He⁺ in a spherical cavity with a metal wall: local-energy bounds

In atomic units, H = −½∇² − 2/r + 4 − 0.25/(0.25 − r²) acts in the 3D continuum region r < 0.5, with ψ = 0 at r = 0.5. The last two terms are the potentials of the charge that the nucleus and the electron induce on the grounded wall. Bound E, the lowest level with ℓ = 1, from both sides. Levels are counted within that sector.

Bounds are rounded outwards (lower ones down, upper ones up). Gaps come from the printed numbers.

Put r = ½x and write the radial function as r f(x). On 0 < x < 1,
  Hf = [−(2x − 2x³)f″ − (8 − 8x²)f′ − (4 − 3x − 4x² + 4x³)f]/(x − x³).
The boundary condition is f(1) = 0. If f > 0 inside, E lies between the extremes of the local energy e = Hf/f (Barta). For e to stay finite, f needs f′(0) = −½f(0) (the cusp) and f″(1) = −(15/4)f′(1).

For f = a₀ + a₁x + a₂x² + a₃x³ that means a₀ + 2a₁ = 0, a₀ + a₁ + a₂ + a₃ = 0 and 15a₁ + 38a₂ + 69a₃ = 0, so f = 62 − 31x − 84x² + 53x³ = (1 − x)(62 + 31x − 53x²). Then e = (1990 + 2315x + 124x² − 212x³)/(62 + 93x − 22x² − 53x³), which is least near x = 0.22 and greatest at x = 1, so 30.9 ≤ E ≤ 52.7125.

Degree 4 allows:
  f = (1 − x)(14 + 7x − 17x² + 4x³) = 14 − 7x − 24x² + 21x³ − 4x⁴,
  f′ = −7 − 48x + 63x² − 16x³,
  f″ = −48 + 126x − 48x²,
  (x − x³)·Hf = 550x − 681x² − 496x³ + 767x⁴ − 56x⁵ − 100x⁶ + 16x⁷,
  e = (550 + 419x − 208x² − 68x³ + 16x⁴)/(14 + 21x − 10x² − 13x³ + 4x⁴).
Expand both polynomials in x^j(1 − x)^(4 − j):
j | numerator | denominator | ratio
0 | 550 | 14 | 39.3
1 | 2619 | 77 | 34.0
2 | 4349 | 137 | 31.7
3 | 2973 | 86 | 34.6
4 | 709 | 16 | 44.3
The denominators are positive, so f has no other zero and e is a weighted mean of the ratios. Rows 2 and 4, rounded outwards, prove 31.7 ≤ E ≤ 44.4.

Degree 8 does better:
  f = (1 − x)(178 + 89x − 179x² − 68x³ + 66x⁴ + 37x⁵ − 33x⁶ + 6x⁷) = 178 − 89x − 268x² + 111x³ + 134x⁴ − 29x⁵ − 70x⁶ + 39x⁷ − 6x⁸,
  f′ = −89 − 536x + 333x² + 536x³ − 145x⁴ − 420x⁵ + 273x⁶ − 48x⁷,
  f″ = −536 + 666x + 1608x² − 580x³ − 2100x⁴ + 1638x⁵ − 336x⁶,
  (x − x³)·Hf = 6250x − 3191x² − 15180x³ + 5397x⁴ + 17098x⁵ − 7495x⁶ − 7522x⁷ + 5437x⁸ − 638x⁹ − 180x¹⁰ + 24x¹¹,
  e = (6250 + 9309x − 2812x² − 9536x³ + 838x⁴ + 3717x⁵ − 926x⁶ − 132x⁷ + 24x⁸)/(178 + 267x − 90x² − 247x³ − 2x⁴ + 103x⁵ + 4x⁶ − 27x⁷ + 6x⁸).
Expand both polynomials in x^j(1 − x)^(8 − j):
j | numerator | denominator | ratio
0 | 6250 | 178 | 35.1124
1 | 59309 | 1691 | 35.0733
2 | 237351 | 6763 | 35.0955
3 | 519081 | 14788 | 35.1015
4 | 674293 | 19218 | 35.0865
5 | 531284 | 15138 | 35.0960
6 | 248202 | 7072 | 35.0964
7 | 63130 | 1800 | 35.0722
8 | 6732 | 192 | 35.0625
Rows 8 and 0 prove 35.0625 ≤ E ≤ 35.1124.

The next level in the sector is Δ ≈ 76.8 higher. Polynomials fitted to flatten e about a numerical solution's energy, checked exactly, give:
degree | lower | upper | gap/Δ | seconds
5 | 34.5 | 35.7 | 0.016 | 0.008
7 | 35.077 | 35.103 | 3.4e-4 | 0.01
9 | 35.09010 | 35.09041 | 4.0e-6 | 0.01
11 | 35.0902578 | 35.0902603 | 3.3e-8 | 0.02

At E ≈ 35.0903 the eigenfunction's series begins 1 − 0.5x − 1.50x² + 0.613x³ + 0.801x⁴ − 0.280x⁵, and f/178 begins 1 − 0.5x − 1.51x² + 0.624x³ + 0.753x⁴ − 0.163x⁵. The printed f of degree 8 has ⟨r⟩ ≈ 0.2922, against 0.2922 for the eigenfunction (both uncertified). Its bounds are 6.5e-4 Δ apart, while its mean energy is only 2.4e-9 Δ above E (from unrounded values).

The sector's lowest level of H + g/r is concave in g, with slope ⟨1/r⟩. Local-energy bounds put it above 38.836 at g = 1, above 31.297 at g = −1 and below 35.091 at g = 0. The two chords give 3.745 ≤ ⟨1/r⟩ ≤ 3.794.